Free energy of a spin-1 Heisenberg cluster of six sites

Quantum spins a, b, c, d, e, f of size 1 have H = ΣJ S·S′ = a·b + a·c + a·f + b·c + b·d + b·e + d·e + e·f. With ħ and Boltzmann's constant 1, bound F = −T ln Z at T = 1.

Bounds are rounded outwards (lower ones down, upper ones up), and the gaps between them come from the printed numbers.

There are 3⁶ = 729 states. With X = S(S + 1) = 2, the means mₙ of Hⁿ over them are m₁ = 0, m₂ = ΣJ²XX′/3 = (8×2²)/3 = 32/3 and, with two triangles, abc and bde, m₃ = (2/3)ΣΠ(JX) − ΣJ³XX′/6 = (2/3)(2×8) − 32/6 = 16/3. Exact integer traces give the next ones as 2672/9, 440, 321016/27, 835520/27.

Adding angular momenta, (a·b + a·c + b·c) ≥ −3, f·(a + e) ≥ −3 and (b·d + b·e + d·e) ≥ −3, so H ≥ −9. Parallel spins give the ceiling 8.

Z/729 is the mean over the spectrum of φ(x) = exp(−x), whose derivatives alternate in sign. A Gauss, Radau or Lobatto rule replaces the spectrum by a few weighted nodes with the same first K moments. It fixes none, one or both of those two ends as nodes, and the others are the roots of an orthogonal polynomial. By Hermite's remainder it overestimates Z if it has a node at −9, and otherwise underestimates it.
K = 2: Radau gives (32/275) φ(−9) + (243/275) φ(32/27) ≈ 942.9 + 0.3, so F ≥ −13.441.
   Radau gives (6/7) φ(−4/3) + (1/7) φ(8) ≈ 3.252 + 5×10⁻⁵, so F ≤ −7.770.
K = 3: Lobatto gives 0.05775 φ(−9) + 0.8496 φ(−6/23) + (449/4845) φ(8) ≈ 468.0 + 1.1 + 3×10⁻⁵, so F ≥ −12.743.
   Gauss, from the roots of 6x² − 3x − 64, gives 0.5382 φ((3 − √1545)/12) + 0.4618 φ((3 + √1545)/12) ≈ 11.09 + 0.01, so F ≤ −8.998.
K = 4: Radau, from the roots of 1347x² − 3414x − 11120, gives 0.025234 φ(−9) + 0.6479 φ(−1.873) + 0.3269 φ(4.408) ≈ 204.5 + 4.2 + 0.004, so F ≥ −11.933.
   Radau, from the roots of 111x² + 249x − 778, gives 0.35797 φ(−3.9969) + 0.5932 φ(1.754) + (203/4159) φ(8) ≈ 19.48 + 0.10 + 2×10⁻⁵, so F ≤ −9.566.
K = 5: Lobatto, from the roots of 35832x² + 17961x − 267430, gives 0.012737 φ(−9) + 0.4662 φ(−2.994) + 0.4827 φ(2.493) + 0.03838 φ(8) ≈ 103.21 + 9.31 + 0.04 + 1×10⁻⁵, so F ≥ −11.316.
   Gauss, from the roots of 1218x³ − 1584x² − 33109x + 10400, gives 0.23270 φ(−4.7715) + 0.6073 φ(0.3106) + 0.1600 φ(5.761) ≈ 27.48 + 0.45 + 0.0005, so F ≤ −9.921.
K = 6: Radau, from the roots of x³ − 3.6500x² − 21.228x + 27.935, gives 0.0070319 φ(−9) + 0.33470 φ(−3.8204) + 0.54584 φ(1.158) + 0.11243 φ(6.312) ≈ 56.98 + 15.27 + 0.17 + 0.0002, so F ≥ −10.875.
   Radau, from the roots of x³ + 2.794x² − 18.00x − 20.16, gives 0.1459 φ(−5.426) + 0.5248 φ(−1.018) + 0.3009 φ(3.650) + 0.02844 φ(8) ≈ 33.15 + 1.45 + 0.01 + 1×10⁻⁵, so F ≤ −10.135.

Twenty traces took 0.3 s. Gaps are relative to −T ln 729 − F, which is 3.71 at the last row's midpoint, and some odd K are skipped.
K | F ≥ | F ≤ | gap
6 | −10.875 | −10.135 | 20%
7 | −10.547 | −10.225 | 8.7%
8 | −10.408 | −10.275 | 3.6%
9 | −10.336 | −10.292 | 1.2%
10 | −10.316 | −10.300 | 0.43%
12 | −10.3044 | −10.3031 | 0.035%
14 | −10.303431 | −10.303359 | 0.0019%
16 | −10.3033761 | −10.3033729 | 8.6×10⁻⁵%
For the lower bound at K = 6, the bond-by-bond floor −16 gives −14.048, and the floor −7.41 from a certified diagonalization gives −10.521.

The susceptibility has χT = tr M²e^(−H/T)/Z, with M = ΣSᶻ. The same rules bound that trace, on the spectrum weighted by M², and it is divided by the opposite bound on Z. The mean of M² over all states is ΣX/3 = 4, that of M²H is (2/9)ΣJXX′ = 64/9, and higher powers of H give 512/9, 6800/27, 164912/81, 328432/27. With K = 12:
T | F ≥ | F ≤ | χT ≥ | χT ≤
4 | −27.621 | −27.620 | 2.634 | 2.635
2 | −15.474 | −15.473 | 1.884 | 1.885
1 | −10.305 | −10.303 | 1.221 | 1.226
1/2 | −8.50 | −8.37 | 0.63 | 1.20
1/4 | −8.53 | −7.62 | 0.01 | no useful bound